Tsirelson's bound for a Bell operator with 3 + 3 observables

Hermitian operators Aᵢ on one system and Bⱼ on another all square to 1. Let E₀ be the least mean of H over all such operators and all states. Does the bound for numbers ±1 still hold?
  (a) H = A₁(B₁ + B₂ + B₃) + A₂(B₁ − B₂ + B₃) + A₃(B₁ − B₂ − B₃)
  (b) H = A₁(2B₁ + 2B₂ + B₃) + A₂(2B₁ − 2B₂ + B₃) + A₃(2B₁ + B₂ − B₃)
  (c) H = A₁(B₁ + B₂ + 2B₃) + A₂(2B₁ + B₂ − B₃) + A₃(2B₁ − B₂ − 2B₃)
  (d) H = A₁(B₁ + B₂ + B₃) + A₂(B₁ − B₂ + 2B₃) + A₃(B₁ − B₂ − 2B₃)

Bounds are rounded outwards (lower ones down, upper ones up). Percentages come from the rounded numbers as printed.

(a) Write H = Σ AᵢCᵢ. With numbers ±1, the best A's give −Σ|Cᵢ|, and B₁ = 1 loses nothing. The signs of the B's give Σ|Cᵢ| = 5 for +++, 3 for ++−, 5 for +−+, 5 for +−−. So classically H ≥ −5.

For operators, with braces for anticommutators,
  C₁² = 3 + {B₁, B₂} + {B₁, B₃} + {B₂, B₃}
  C₂² = 3 − {B₁, B₂} + {B₁, B₃} − {B₂, B₃}
  C₃² = 3 − {B₁, B₂} − {B₁, B₃} + {B₂, B₃}
Weights are chosen roughly in proportion to 1/√⟨Cᵢ²⟩ at a numerical minimum of ⟨H⟩. The anticommutators cancel or fit into squares: W = C₁² + C₂² + C₃² = 9 − {B₁, B₂} + {B₁, B₃} + {B₂, B₃} = 12 − [(B₁ + B₂ − B₃)²] ≤ 12. As ⟨AᵢCᵢ⟩² ≤ ⟨Cᵢ²⟩, Cauchy–Schwarz gives ⟨H⟩² ≤ (1 + 1 + 1)·12 = 36, and E₀ ≥ −6.

In a singlet, spin components along unit vectors a and b have the mean product −a·b, so an Aᵢ along Cᵢ gives minus its length. With Pauli matrices Z and X, take B₁ = Z, B₂ = −(1/2)Z − (√3/2)X, B₃ = (1/2)Z − (√3/2)X. Then
  C₁ = Z − √3 X, of length 2
  C₂ = 2Z, of length 2
  C₃ = Z + √3 X, of length 2
and ⟨H⟩ = −6, which breaks the classical bound. The bounds meet, so E₀ = −6.

(b) The signs of the B's give Σ|Cᵢ| = 8 for +++, 8 for ++−, 6 for +−+, 6 for +−−. So classically H ≥ −8.

For operators,
  C₁² = 9 + 4{B₁, B₂} + 2{B₁, B₃} + 2{B₂, B₃}
  C₂² = 9 − 4{B₁, B₂} + 2{B₁, B₃} − 2{B₂, B₃}
  C₃² = 6 + 2{B₁, B₂} − 2{B₁, B₃} − {B₂, B₃}
Then W = 3C₁² + 4C₂² + 4C₃² = 87 + 4{B₁, B₂} + 6{B₁, B₃} − 6{B₂, B₃} = 104 − [(2B₁ − 2B₂ − 3B₃)²] ≤ 104. So ⟨H⟩² ≤ (1/3 + 1/4 + 1/4)·104 = 260/3, and E₀ ≥ −9.3095.

Take B₁ = Z, B₂ = (1/2)Z + (√3/2)X, B₃ = (1/2)Z − (√3/2)X. Then
  C₁ = (7/2)Z + (√3/2)X, of length √13
  C₂ = (3/2)Z − (3√3/2)X, of length 3
  C₃ = 2Z + √3 X, of length √7
and ⟨H⟩ = −3 − √7 − √13 ≤ −9.2513, which breaks the classical bound.

Hence −9.3095 ≤ E₀ ≤ −9.2513, a gap of 4.7% of the trial state's violation of the classical bound (9.2513 − 8 = 1.2513).

(c) The signs of the B's give Σ|Cᵢ| = 7 for +++, 7 for ++−, 3 for +−+, 9 for +−−. So classically H ≥ −9.

For operators,
  C₁² = 6 + {B₁, B₂} + 2{B₁, B₃} + 2{B₂, B₃}
  C₂² = 6 + 2{B₁, B₂} − 2{B₁, B₃} − {B₂, B₃}
  C₃² = 9 − 2{B₁, B₂} − 4{B₁, B₃} + 2{B₂, B₃}
Then W = 3C₁² + 3C₂² + 2C₃² = 54 + 5{B₁, B₂} − 8{B₁, B₃} + 7{B₂, B₃} = 76 − [(1/5)(−5B₁ + 5B₂ − 7B₃)² + (B₁ + B₃)² + (1/5)B₃²] ≤ 76. So ⟨H⟩² ≤ (1/3 + 1/3 + 1/2)·76 = 266/3, and E₀ ≥ −9.4163.

Take B₁ = Z, B₂ = X, B₃ = −(3/5)Z + (4/5)X. Then
  C₁ = −(1/5)Z + (13/5)X, of length √170/5
  C₂ = (13/5)Z + (1/5)X, of length √170/5
  C₃ = (16/5)Z − (13/5)X, of length √17
and ⟨H⟩ ≤ −9.3384, which breaks the classical bound.

Hence −9.4163 ≤ E₀ ≤ −9.3384, a gap of 23% of the trial state's violation of the classical bound (9.3384 − 9 = 0.3384).

(d) The signs of the B's give Σ|Cᵢ| = 7 for +++, 5 for ++−, 5 for +−+, 5 for +−−. So classically H ≥ −7.

For operators,
  C₁² = 3 + {B₁, B₂} + {B₁, B₃} + {B₂, B₃}
  C₂² = 6 − {B₁, B₂} + 2{B₁, B₃} − 2{B₂, B₃}
  C₃² = 6 − {B₁, B₂} − 2{B₁, B₃} + 2{B₂, B₃}
Then W = C₁² + C₂² + C₃² = 15 − {B₁, B₂} + {B₁, B₃} + {B₂, B₃} = 18 − [(B₁ + B₂ − B₃)²] ≤ 18. So ⟨H⟩² ≤ (1 + 1 + 1)·18 = 54, and E₀ ≥ −3√6 ≥ −7.3485.

Take B₁ = Z, B₂ = −(1/2)Z − (√3/2)X, B₃ = (1/2)Z − (√3/2)X. Then
  C₁ = Z − √3 X, of length 2
  C₂ = (5/2)Z − (√3/2)X, of length √7
  C₃ = (1/2)Z + (3√3/2)X, of length √7
and ⟨H⟩ = −2 − 2√7 ≤ −7.2915, which breaks the classical bound.

Hence −7.3485 ≤ E₀ ≤ −7.2915, a gap of 20% of the trial state's violation of the classical bound (7.2915 − 7 = 0.2915).